Three charges: a lower bound from the local energy, built term by term

Particles 1, 2 and 3 move with masses 1, 1 and 1 and charges −1, −3 and 4, and their centre of mass is at rest. The distances of 1 and 2 from 3 are a and b, and from each other u. Throughout, ∇² stands for Σ∇ᵢ²/mᵢ and ∇f·∇g for Σ∇ᵢf·∇ᵢg/mᵢ, summed over the moving particles. E is the ground-state energy. In units with ħ = 1, in which the Coulomb energy of unit charges at unit distance is 1,
  H = −∇²/2 + V, with V = −4/a − 12/b + 3/u.
A large variational calculation gives E ≈ −36.354 (computed), and the continuum starts at −36. The task is to prove a lower bound without a basis set.

The configurations are |a − b| ≤ u ≤ a + b. The cosines of the triangle's angles at 1, 2 and 3 are c₁ = (a² + u² − b²)/(2au), c₂ = (b² + u² − a²)/(2bu) and c = (a² + b² − u²)/(2ab). The lowest state is unique and has no nodes, so it is a function of a, b and u. With Δ = ∇²,
  |∇a|² = 2, |∇b|² = 2, |∇u|² = 2, ∇a·∇b = c, ∇a·∇u = c₁, ∇b·∇u = c₂, Δa = 4/a, Δb = 4/b, Δu = 4/u.

The local energy of φ = exp(−S) is
  W = Hφ/φ = V + ΔS/2 − |∇S|²/2.
For any state ψ of this form, integration by parts gives ⟨ψ|H − W|ψ⟩ = ∫|∇ψ − ψ∇φ/φ|²/2 ≥ 0, so E ≥ inf W (Barta's inequality). Here S must be finite inside the region. It may have cusps, but no kink across a surface, which would add a delta function to W. W is concave in the coefficients of S, so optimizing them is a convex problem with one constraint for each configuration, and only a few constraints are active. Adding a multiple of f to S changes W at the rate Δf/2 − ∇S·∇f. It can raise the best bound by at most its coefficient times the sum of these rates, weighted by the active constraints' Lagrange multipliers. Limits are for ε → 0⁺. Where W diverges, the constraint is that its leading coefficient is not negative, and the rates are those of that coefficient. The rates use the printed coefficients. Multipliers and optimized values are only computed. The multipliers add up to 1, apart from those where W diverges, and negligible ones are left out. “Proved” means that W ≥ the bound, with its denominators cleared, was verified rigorously for all configurations by Bernstein subdivision. Proved bounds are rounded down, and the gaps and their percentages come from the bounds and E as printed.

Start with S = αa + βb + γu, for which
  W = 2(α − 2)/a + 2(β − 6)/b + (2γ + 3)/u − α² − β² − γ² − αβc − αγc₁ − βγc₂.
With γ = 0, β = 6 and α = 2, E ≥ −52 is proved, which leaves a gap of 16 to the computed E.
At the optimum, the active constraints are:
  (1) a = 0.5, b = 1/ε + 0.5, u = 1/ε (particle 2 far away, in line on the same side of 3): W → −α² − αβ + αγ − β² − βγ − γ² + 4α − 8, multiplier 0.5
  (2) a = 1/ε + 0.5, b = 0.5, u = 1/ε (particle 1 far away, in line on the same side of 3): W → −α² − αβ − αγ − β² + βγ − γ² + 4β − 24, multiplier 0.5
  (3) a = 0.5 + ε, b = ε, u = 0.5 (particle 2 at 3, in line on the same side of 3): εW → 2β − 12, multiplier 6
  (4) a = ε, b = 0.5 + ε, u = 0.5 (particle 1 at 3, in line on the same side of 3): εW → 2α − 4, multiplier 4
Constraint (1) lies on a = ℓ, b = 1/ε + ℓ, u = 1/ε for some ℓ, where
  W → 2(α − 2)/ℓ − (α + 0.5β − 0.5γ)² − 3(β + γ)²/4.

Each new term comes from a scan of simple ones, with constants sized from the variational wave function. Every candidate in turn is added, with all the coefficients roughly optimized, and one is picked by how much of the gap it closes, with a penalty for a long Δf. The other candidates shown are sampled afterwards, favouring those that gain, but leaving out any that beat it or nearly tie. Pairs of the candidates shown are tried too, though some may be skipped. A pair is kept only if it looks clearly better than those tried that include the term picked and have no tiny coefficient. The search also tries dropping a term that it added earlier, or changing any constant in it. These tries are reported only when they are adopted.

Round 1. About 180 candidates are tried for a term δf, including these:
  f = b²/(1 + b), Δf = 12/(1 + b) − 12b/(1 + b)² + 4b²/(1 + b)³.
  f = ln(30 + a² + u²), Δf = 4(180 + 3a² + b² + 3u²)/(30 + a² + u²)².
  f = ln(10 + a − b + u), Δf = 4/(a(10 + a − b + u)) − 4/(b(10 + a − b + u)) + 4/(u(10 + a − b + u)) − 2(3 − c + c₁ − c₂)/(10 + a − b + u)².
  f = b²/(a + u), Δf = 12/(a + u) − 4b²/(a(a + u)²) − 4b²/(u(a + u)²) − 4b(c + c₂)/(a + u)² + 4b²(2 + c₁)/(a + u)³.
One more from the sample is left out, because its weighted sum of rates is unreliable.
With all the coefficients optimized again:
  f | rates at (1), (2), (3), (4) | weighted sum | best δ | bound
  b²/(1 + b) | −14, −5.0, 0, 0 | −9.5 | −0.99 | −49.5
  ln(30 + a² + u²) | 0, 0, 0, 0 | 0 | no gain (meaning under about 1% of what is left to gain)
  ln(10 + a − b + u) | 0.4, 0, −0.182, 0.2 | −0.092 | no gain
  b²/(a + u) | −18, 0, 0, −2 | −17 | −1.0 | −43.7
Keep b²/(a + u), so that S = αa + βb + γu + δb²/(a + u).
With δ = −1, γ = 1.6, β = 6 and α = 1.6, E ≥ −43.9 is proved, which leaves a gap of 7.5.
At the optimum, the active constraints are:
  (1) a = 1/ε² + 1/ε, b = 1/ε, u = 1/ε² (both far away, in line on the same side of 3): W → −α² − αβ − αγ − β² + βγ − γ², multiplier 0.53
  (2) a = 1.13/ε, b = 2/ε, u = 1.13/ε (both far away, 28° apart as seen from 3): multiplier 0.34
  (3) a = 1/ε² + 1/ε, b = 2/ε, u = 1/ε² + 1/ε (both far away, 90° apart as seen from 3): W → −α² − αγ − β² − γ², multiplier 0.13
  (4) a = 1/ε + ε, b = ε, u = 1/ε (particle 2 at 3, particle 1 far away, in line on the same side of 3): εW → 2β − 12, multiplier 4.5
  (5) a = 0.37ε, b = ε, u = 1.37ε (both at 3, in line on opposite sides of 3): the coefficient of 1/ε in W, multiplier 1.6

Round 2. About 180 candidates are tried for a term ηf, including these:
  f = (a − b)²/(5 + u)², Δf = 8(a − b)/(a(5 + u)²) − 8(a − b)/(b(5 + u)²) + 4(2 − c)/(5 + u)² − 8(a − b)²/(u(5 + u)³) + 8(a − b)(c₂ − c₁)/(5 + u)³ + 12(a − b)²/(5 + u)⁴.
  f = ln(1 + b), Δf = 4/(b(1 + b)) − 2/(1 + b)².
  f = ln(1 + a), Δf = 4/(a(1 + a)) − 2/(1 + a)².
  f = ln(20 + a² + b²), Δf = 4(120 + 3a² + 3b² + u²)/(20 + a² + b²)².
  f = a²/(1 + a), Δf = 12/(1 + a) − 12a/(1 + a)² + 4a²/(1 + a)³.
With all the coefficients optimized again:
  f | rates at (1), (2), (3), (4), (5) | weighted sum | best η | bound
  (a − b)²/(5 + u)² | 0, 0, 0, 0, 0 | 0 | no gain
  ln(1 + b) | 0, 0, 0, 2, 2 | 12 | 0.30 | −43.2
  ln(1 + a) | 0, 0, 0, 0, 5.4 | 8.6 | 1.2 | −39.2
  ln(20 + a² + b²) | 0, 0, 0, 0, 0 | 0 | no gain
  a²/(1 + a) | −11, −7.2, −4.8, 0, 0 | −8.9 | −1.1 | −38.4
Keep a²/(1 + a), so that S = αa + βb + γu + δb²/(a + u) + ηa²/(1 + a).
With η = −1.1, δ = −0.88, γ = 0.7, β = 6.065 and α = 1.77, E ≥ −38.41 is proved, which leaves a gap of 2.1.
At the optimum, the active constraints are:
  (1) a = 0.674, b = 0.081, u = 0.593 (in line on the same side of 3): multiplier 0.48
  (2) a = 1/ε², b = 1/ε, u = 1/ε² + 1/ε (both far away, in line on opposite sides of 3): W → −α² + αβ − αγ − 2αη − β² − βγ + βη − γ² − γη − η², multiplier 0.39
  (3) a = 0.33, b = 1/ε + 0.33, u = 1/ε (particle 2 far away, in line on the same side of 3): multiplier 0.12
  (4) a = 1/ε² + 1/ε, b = 1/ε, u = 1/ε² (both far away, in line on the same side of 3): W → −α² − αβ − αγ − 2αη − β² + βγ − βη − γ² − γη − η², multiplier 0.01
  (5) a = 0.46ε, b = ε, u = 1.46ε (both at 3, in line on opposite sides of 3): the coefficient of 1/ε in W, multiplier 0.31

Round 3. About 180 candidates are tried for a term ζf, including these:
  f = 1/(10 + b + u), Δf = −4/(b(10 + b + u)²) − 4/(u(10 + b + u)²) + 4(2 + c₂)/(10 + b + u)³.
  f = u², Δf = 12. It makes ε²W → −4ζ² at a = 0.5, b = 1/ε + 0.5, u = 1/ε, so ζ = 0.
  f = (b − u)²/(1 + b + u)², Δf = 8(b − u)/(b(1 + b + u)²) − 8(b − u)/(u(1 + b + u)²) + 4(2 − c₂)/(1 + b + u)² − 8(b − u)²/(b(1 + b + u)³) − 8(b − u)²/(u(1 + b + u)³) + 12(2 + c₂)(b − u)²/(1 + b + u)⁴.
  f = b/(2 + a + u), Δf = 4/(b(2 + a + u)) − 2(c + c₂)/(2 + a + u)² − 4b/(a(2 + a + u)²) − 4b/(u(2 + a + u)²) + 4b(2 + c₁)/(2 + a + u)³.
  f = bu/(a + b + u), Δf = 4b/(u(a + b + u)) + 4u/(b(a + b + u)) + 2c₂/(a + b + u) − 4bu/(a(a + b + u)²) − 2b(4 + c₁ + c₂)/(a + b + u)² − 2u(4 + c + c₂)/(a + b + u)² + 4bu(3 + c + c₁ + c₂)/(a + b + u)³.
  f = u²/(10 + a + b), Δf = 12/(10 + a + b) − 4u²/(a(10 + a + b)²) − 4u²/(b(10 + a + b)²) − 4u(c₁ + c₂)/(10 + a + b)² + 4u²(2 + c)/(10 + a + b)³.
With all the coefficients optimized again:
  f | rates at (1), (2), (3), (4), (5) | weighted sum | best ζ | bound
  1/(10 + b + u) | −0.17, 0, 0, 0, −0.034 | −0.092 | −13 | −37.68
  (b − u)²/(1 + b + u)² | −1.8, 0, 0, 0, 0 | −0.86 | −0.19 | −38.24
  b/(2 + a + u) | 3.8, 0, 0, 0, 1 | 2.1 | 0.48 | −37.69
  bu/(a + b + u) | 4.2, −6.1, −4.2, −6.1, 0.15 | −0.88 | −1.5 | −37.40
  u²/(10 + a + b) | 0.92, −8.1, 2.8, 28, 0 | −2.1 | −0.028 | −38.33
Keep bu/(a + b + u), so that S = αa + βb + γu + δb²/(a + u) + ηa²/(1 + a) + ζbu/(a + b + u).
With ζ = −1.5, η = −1.2, δ = −1.06, γ = 0.58, β = 6.751 and α = 1.7, E ≥ −37.44 is proved, which leaves a gap of 1.1.
At the optimum, the active constraints are:
  (1) a = 0.78, b = 0.2, u = 0.7 (59° apart as seen from 3): multiplier 0.67
  (2) a = 1/ε², b = 1/ε, u = 1/ε² + 1/ε (both far away, in line on opposite sides of 3): W → −α² + αβ − αγ + αζ/2 − 2αη − β² − βγ − βζ + βη − γ² − γζ/2 − γη − ζ²/4 + ζη/2 − η², multiplier 0.16
  (3) a = 0.5, b = 1/ε + 0.5, u = 1/ε (particle 2 far away, in line on the same side of 3): multiplier 0.09
  (4) a = 8.16, b = 0.034, u = 8.194 (in line on opposite sides of 3): multiplier 0.08
  (5) a = 0.8ε, b = ε, u = 1.8ε (both at 3, in line on opposite sides of 3): εW → 5α/2 + 2β + 10γ/9 + 83635δ/39546 + 343ζ/648 − 46/3, multiplier 0.39

Round 4. Try other constants in the term a²/(1 + a), written as a²/(k + a):
  k = 0.5: −37.12
  k = 3: −38.66
  k = 5: −39.38
Keep k = 0.5, so that S = αa + βb + γu + δb²/(a + u) + ηa²/(0.5 + a) + ζbu/(a + b + u).
With ζ = −1.3, η = −1.24, δ = −1.01, γ = 0.56, β = 6.653 and α = 1.78, E ≥ −37.15 is proved, which leaves a gap of 0.80.
At the optimum, the active constraints are:
  (1) a = 0.411, b = 0.136, u = 0.437 (92° apart as seen from 3): multiplier 0.5
  (2) a = 1.16/ε, b = 0.17/ε, u = 1.01/ε (both far away, 26° apart as seen from 3): multiplier 0.27
  (3) a = 0.34, b = 1/ε + 0.34, u = 1/ε (particle 2 far away, in line on the same side of 3): multiplier 0.08
  (4) a = 1/ε², b = 1/ε, u = 1/ε² + 1/ε (both far away, in line on opposite sides of 3): W → −α² + αβ − αγ + αζ/2 − 2αη − β² − βγ − βζ + βη − γ² − γζ/2 − γη − ζ²/4 + ζη/2 − η², multiplier 0.07
  (5) a = 1.05, b = 0.028, u = 1.078 (in line on opposite sides of 3): multiplier 0.06
  (6) a = 0.22, b = 0.15, u = 0.29 (102° apart as seen from 3): multiplier 0.02

Round 5. About 180 candidates are tried for a term κf, including these:
  f = ln(2 + a), Δf = 4/(a(2 + a)) − 2/(2 + a)².
  f = ln(1 + b).
  f = (b − u)/(1 + b + u), Δf = 4/(b(1 + b + u)) − 4/(u(1 + b + u)) − 4(b − u)/(b(1 + b + u)²) − 4(b − u)/(u(1 + b + u)²) + 4(2 + c₂)(b − u)/(1 + b + u)³.
  f = ln(0.1 + b), Δf = 4/(b(0.1 + b)) − 2/(0.1 + b)².
  f = (b − u)/(2 + b + u), Δf = 4/(b(2 + b + u)) − 4/(u(2 + b + u)) − 4(b − u)/(b(2 + b + u)²) − 4(b − u)/(u(2 + b + u)²) + 4(2 + c₂)(b − u)/(2 + b + u)³.
  f = b²/(1 + b).
  f = ln(1 + a + b − u), Δf = 4/(a(1 + a + b − u)) + 4/(b(1 + a + b − u)) − 4/(u(1 + a + b − u)) − 2(3 + c − c₁ − c₂)/(1 + a + b − u)².
With all the coefficients optimized again:
  f | rates at (1), (2), (3), (4), (5), (6) | weighted sum | best κ | bound
  ln(2 + a) | 0.89, 0, −0.96, 0, 1.9, 3.0 | 0.54 | 0.20 | −37.06
  ln(1 + b) | 1.8, 0, 0, 0, 57, 1.0 | 4.3 | 0.092 | −36.99
  (b − u)/(1 + b + u) | 1.5, 0, 0, 0, 43, 0.68 | 3.3 | 0.021 | −37.10
  ln(0.1 + b) | −5.6, 0, 0, 0, 400, −7.8 | 21 | 0.0053 | −37.09
  (b − u)/(2 + b + u) | 0.96, 0, 0, 0, 27, 0.45 | 2.1 | 0.049 | −37.10
  b²/(1 + b) | 2.0, −12, −12, −12, 5.0, 1.8 | −3.7 | −0.072 | −37.02
  ln(1 + a + b − u) | 3.0, 0, −7.1, 0, 71, 6.4 | 5.3 | 0.035 | −37.02
Keep ln(1 + b), so that S = αa + βb + γu + δb²/(a + u) + ηa²/(0.5 + a) + ζbu/(a + b + u) + κ ln(1 + b).
With κ = 0.09, ζ = −1.5, η = −1.15, δ = −0.98, γ = 0.55, β = 6.67 and α = 1.697, E ≥ −37.01 is proved, which leaves a gap of 0.66.

So far, S = 1.697a + 6.67b + 0.55u − 0.98b²/(a + u) − 1.15a²/(0.5 + a) − 1.5bu/(a + b + u) + 0.09 ln(1 + b)
gives E ≥ −37.01. The gap is 4.2% of the first one, and 190% of the binding energy. Optimized, all the terms give −36.99, and leaving out one that was added earlier would give:
  without b²/(a + u): −40.3
  without a²/(0.5 + a): −39.7
  without bu/(a + b + u): −37.63

The search went further. Those steps are left out, as each gained little or was not proved, but they did lead to a better bound. The best one proved is E ≥ −36.95, which leaves a gap of 0.60, and comes from
  S = 1.857a + 6.607b + 0.62u − 0.98b²/(a + u) − 1.24a²/(0.5 + a) − 1.4bu/(a + b + u) + 0.1 ln(1 + b) − 0.4au/(a + u).